Casimir bounds for Fe₈ as a sulfide-bridged singly bridged double cubane

Sites 1, 2, 3, 6, 7, 8 are Fe³⁺ (s = 5/2); sites 4, 5 are Fe²⁺ (s = 2). H = Σ J Sᵢ·Sⱼ over 13 bonds (model values, cm⁻¹):
J = 300 on 1–2, 1–3, 2–3, 6–7, 6–8, 7–8
J = 200 on 1–4, 2–4, 3–4, 5–6, 5–7, 5–8
J = 100 on 4–5
Bound E₀, the lowest of its 1,166,400 energies, by splitting H into solvable pieces.

Bounds are rounded outwards (lower ones down, upper ones up). Gaps, the slack and its shares come from the printed numbers.

If H is a sum of pieces, E₀ is at least the sum of their lowest eigenvalues. S(A) sums the spins on the sites A, so S(A)² = Σ s(s+1) + 2Σ Sᵢ·Sⱼ. Two such spins of sizes a and b, coupled to c (written a ⊗ b → c), have S(A)·S(B) = [c(c+1) − a(a+1) − b(b+1)]/2. Images are under the 72 symmetries generated by (2 3), (7 8), (6 7), (1 2) and (1 6)(2 7)(3 8)(4 5).

Minimizing each bond, E₀ ≥ −6×300×(5/2)×(5/2 + 1) − 6×200×2×(5/2 + 1) − 100×2×(2 + 1) = −24750. That would need S₄·S(1,2,3,5) = −3×7 − 6 = −27, below its minimum −21.

A star is a site with some of its neighbours. A linear program shares the couplings among stars:
  50 S₄·S(1,2,3,5) ≥ −50×2×(19/2 + 1) = −1050; likewise S₅·S(4,6,7,8)
  150 S₁·S(2,3,4) ≥ −150×(5/2)×(7 + 1) = −3000; likewise S₂·S(1,3,4), S₃·S(1,2,4), S₆·S(5,7,8), S₇·S(5,6,8) and S₈·S(5,6,7)
Pairs in several pieces get their full J: 2×150 = 300 on 1–2; 150 + 50 = 200 on 1–4; 2×50 = 100 on 4–5 (and pairs equivalent by symmetry). So E₀ ≥ −2×1050 − 6×3000 = −20100. No weights do better: ⟨Sᵢ·Sⱼ⟩ = −43/6 on 1–2, 1–3, 2–3, 6–7, 6–8, 7–8; −17/3 on 1–4, 2–4, 3–4, 5–6, 5–7, 5–8; −4 on 4–5 obeys all such inequalities at this energy. But it makes S(1,2,3,4)² = 32.25 + 2×(−3×43/6 − 3×17/3) = −44.75, below its minimum 0.75.

Adding triangles and tetrahedra:
  100 S(1,2,3,4)² ≥ 100×(1/2)×(3/2) = 75; likewise S(5,6,7,8)²
  50 S(1,2,3)² ≥ 50×(1/2)×(3/2) = 37.5; likewise S(6,7,8)²
  100 S₄·S₅ ≥ −100×2×(2 + 1) = −600
Pairs in several pieces get their full J: 200 + 100 = 300 on 1–2 (and pairs equivalent by symmetry). Subtract the squares' s(s+1) terms, 900×8.75 + 200×6 = 9075. So E₀ ≥ 2×75 + 2×37.5 − 600 − 9075 = −9450. Bicliques such as S(1,2)·S(3,4) gain nothing.

S(A)², S(B)² and S(A)·S(B) commute, so mixed pieces are solvable too, bonded or not:
  50 S₄·S(1,2,3,5) + 12 S(1,2,3,5)² is least at 2 ⊗ 7/2 → 3/2: 50×(−9) + 12×15.75 = −261 [2 images]
  150 S₄·S(1,2,3) + 122 S(1,2,3)² is least at 2 ⊗ 3/2 → 1/2: 150×(−4.5) + 122×3.75 = −217.5 [2 images]
  −24 S₄·S(6,7,8) + 16 S(6,7,8)² is least at 2 ⊗ 3/2 → 7/2: −24×3 + 16×3.75 = −12 [2 images]
Pairs in several pieces get their full J: 244 + 32 + 24 = 300 on 1–2; 150 + 50 = 200 on 1–4; 24 − 24 = 0 on 1–5; 2×50 = 100 on 4–5 (and pairs equivalent by symmetry). Subtract the squares' s(s+1) terms, 24×6 + 900×8.75 = 8019. So E₀ ≥ −2×261 − 2×217.5 − 2×12 − 8019 = −9000.

Any state's mean energy bounds E₀ from above. A collinear state with 2, 3, 5, 6 down frustrates 1–4, 2–3, 5–6, 7–8 and gives −4×1875 − 4×1000 − 400 + 2×1000 + 2×1875 = −6150. In a coupled state Sᵢ acts as gᵢS(A) (projection theorem), with g = 1 at first. Joining A to B adds the energy K times the product S(A)·S(B), where K = Σ J gᵢgⱼ over the bonds between them:
  S₂ with S₃, 5/2 ⊗ 5/2 → 4: product (20 − 8.75 − 8.75)/2 = 1.25, K = 300, energy 375; g scales by 1/2 and 1/2.
  S₁ with S(2,3), 5/2 ⊗ 4 → 3/2: product (3.75 − 8.75 − 20)/2 = −12.5, K = 2×300×(1/2) = 300, energy −3750; g scales by (8.75 − 12.5)/3.75 = −1 and 2.
  S(1,2,3) with S₄, 3/2 ⊗ 2 → 1/2: product (0.75 − 3.75 − 6)/2 = −4.5, K = 200×(−1) + 2×200 = 200, energy −900; g scales by (3.75 − 4.5)/0.75 = −1 and 2.
  S(1,2,3,4) with S₅, 1/2 ⊗ 2 → 3/2: product (3.75 − 0.75 − 6)/2 = −1.5, K = 100×2 = 200, energy −300; g scales by (0.75 − 1.5)/3.75 = −1/5 and 6/5.
  S₇ with S₈, 5/2 ⊗ 5/2 → 4: product (20 − 8.75 − 8.75)/2 = 1.25, K = 300, energy 375; g scales by 1/2 and 1/2.
  S(1…5) with S₆, 3/2 ⊗ 5/2 → 4: product (20 − 3.75 − 8.75)/2 = 3.75, K = 200×(6/5) = 240, energy 900; g scales by (3.75 + 3.75)/20 = 3/8 and 5/8.
  S(1…6) with S(7,8), 4 ⊗ 4 → 0: product (0 − 20 − 20)/2 = −20, K = 2×200×(9/20)×(1/2) + 2×300×(1/2)×(5/8) = 277.5, energy −5550.
So E₀ ≤ 2×375 − 3750 − 900 − 300 + 900 − 5550 = −8850, with S = 0.

method | certified E₀ | relative gap to −8913.7
13 bonds | ≥ −24750.0 | 178%
+ 46 stars | ≥ −20100.0 | 125%
+ 10 triangles and tetrahedra | ≥ −9450.0 | 6.0%
+ 6 bicliques | ≥ −9450.0 | 6.0%
6 pieces as above | ≥ −9000.0 | 0.97%
SDP, ⟨O†O⟩ ≥ 0 for O linear in the spins (5 moments, <0.1 s) | ≥ −9275.1 | 4.1%
SDP, O quadratic (37 moments, <0.1 s) | ≥ −8965.2 | 0.58%
collinear | ≤ −6150.0 | 31%
coupled | ≤ −8850.0 | 0.71%
matrix-product state (12 multiplets kept, S = 0, 0.6 s) | ≤ −8913.7 | 0

Uncertified ⟨Sᵢ·Sⱼ⟩, averaged over images, in the matrix-product state (coupled state in brackets): −3.75 (−3.75) on 1–2, −1.46 (−1.50) on 1–4, −4.15 (−3.00) on 4–5. The last split's slack, −8913.7 + 9000 = 86.3, divides among its pieces by how far their means in that state (from unrounded correlations) exceed their minima:
piece | mean | minimum | share with images
150 S₄·S(1,2,3) + 122 S(1,2,3)² | −198.3 | −217.5 | 44%
50 S₄·S(1,2,3,5) + 12 S(1,2,3,5)² | −248.6 | −261 | 29%
−24 S₄·S(6,7,8) + 16 S(6,7,8)² | −0.5 | −12 | 27%